Ground state of 22 particles with the inverse-cube repulsion 1/r³ on a ring torus

22 identical classical particles lie on the torus (ρ − 3)² + z² = 1 (ρ is the distance from the z axis). Each of the 231 pairs adds v = 1/r³, with r the straight-line distance. Enclose the lowest energy E₀ over all configurations.

Bounds are rounded outwards (lower ones down, upper ones up). Gaps come from the printed bounds.

The tangent in r² at r = 5.79 gives v ≥ 0.012879 − 0.00023052r² (rounded outwards). All points lie in a ball of squared radius 16, so Σ_pairs r² ≤ 7744, and E₀ ≥ 1.18. A regular 22-gon at ρ = 4 has the distances 1.139, 2.254, 3.323, 4.325, 5.239, 6.046, 6.73, 7.277, 7.676, 7.919, 8. Unrounded, they give v = 0.6776, 0.08734, 0.02724, 0.01236, 0.006955, 0.004525, 0.003281, 0.002595, 0.002211, 0.002014, 0.001953, so E₀ ≤ 18.2.

The best of 600 numerical descents (point group C2), with its particles grouped by place on the meridian, and with distances and energies from the unrounded positions:
particles | ρ | z | azimuths φ (°) | nearest r | Σv within
5 | 2.63 to 2.77 | 0.93 to 0.97 | 52 120 186 246 325 | 1.82 to 1.95 | 0.205
12 | 3.7 to 3.99 | −0.72 to 0.72 | 0 29 58 87 121 153 185 217 251 279 309 338 | 1.82 to 2.01 | 1.492
5 | 2.63 to 2.77 | −0.97 to −0.93 | 13 92 152 218 286 | 1.82 to 1.95 | 0.205
Pairs between rows add 2.164 (1 with 2), 0.744 (1 with 3), 2.164 (2 with 3). The total, verified and rounded up, gives E₀ ≤ 6.974.

Let K(x, x′) = Σ_m K_m(s, s′) cos m(φ − φ′), s being the place on the meridian. If each K_m is a positive semidefinite form in a few functions of s, then Σ_ij K, with i = j included, is a sum of squares. Subtracting it and sharing the one-body terms among the pairs gives E₀ ≥ 231 min [v − 2K(x, x′) + W(x) + W(x′)] with W = −K(x, x)/21. With functions adapted to the trial configuration above, a semidefinite program picks K at sampled positions, and the minimum is then bounded rigorously on small cells that cover all positions. Its dual, the relaxed optimum, is a pair distribution that no configuration need have. The table gives its (uncertified) particle count and mean z in zones cut midway between the rows above. Gaps are relative to 22a|v′(a)| = 10.1, with a = 1.87 the median nearest distance.
functions for m = 0, 1, … | relaxed optimum | lower bound | gap | seconds
4 3 1 1 | 0.05 at 0.82, 21.9 at 0.01, 0.05 at −0.79 | 3.44 | 35% | 7.6
4 3 3 3 1 1 | 2.25 at 0.89, 17.36 at ≈0, 2.39 at −0.88 | 5.48 | 15% | 8.0
6 5 5 3 3 3 2 1 1 | 4.72 at 0.91, 13.02 at −0.04, 4.26 at −0.91 | 6.674 | 3.0% | 9.2
8 7 7 7 5 5 5 3 3 2 1 1 1 | 4.95 at 0.94, 12.06 at ≈0, 4.99 at −0.94 | 6.898 | 0.75% | 13
10 9 9 9 9 9 7 7 6 5 5 4 3 2 2 1 1 | 4.95 at 0.95, 12.08 at ≈0, 4.97 at −0.95 | 6.925 | 0.49% | 28

Of the best kernel's gap of 0.049 (with shares from unrounded values), 31% is the trial's Σ_ij K, led by m = 1 (13%), m = 3 (7%) and m = 8 (3%). Passing from sampled positions to whole cells loses 13%, and the rest is pairs above the minimum.

In all, 6.925 ≤ E₀ ≤ 6.974, a gap of 0.49% against the tangent's 57%.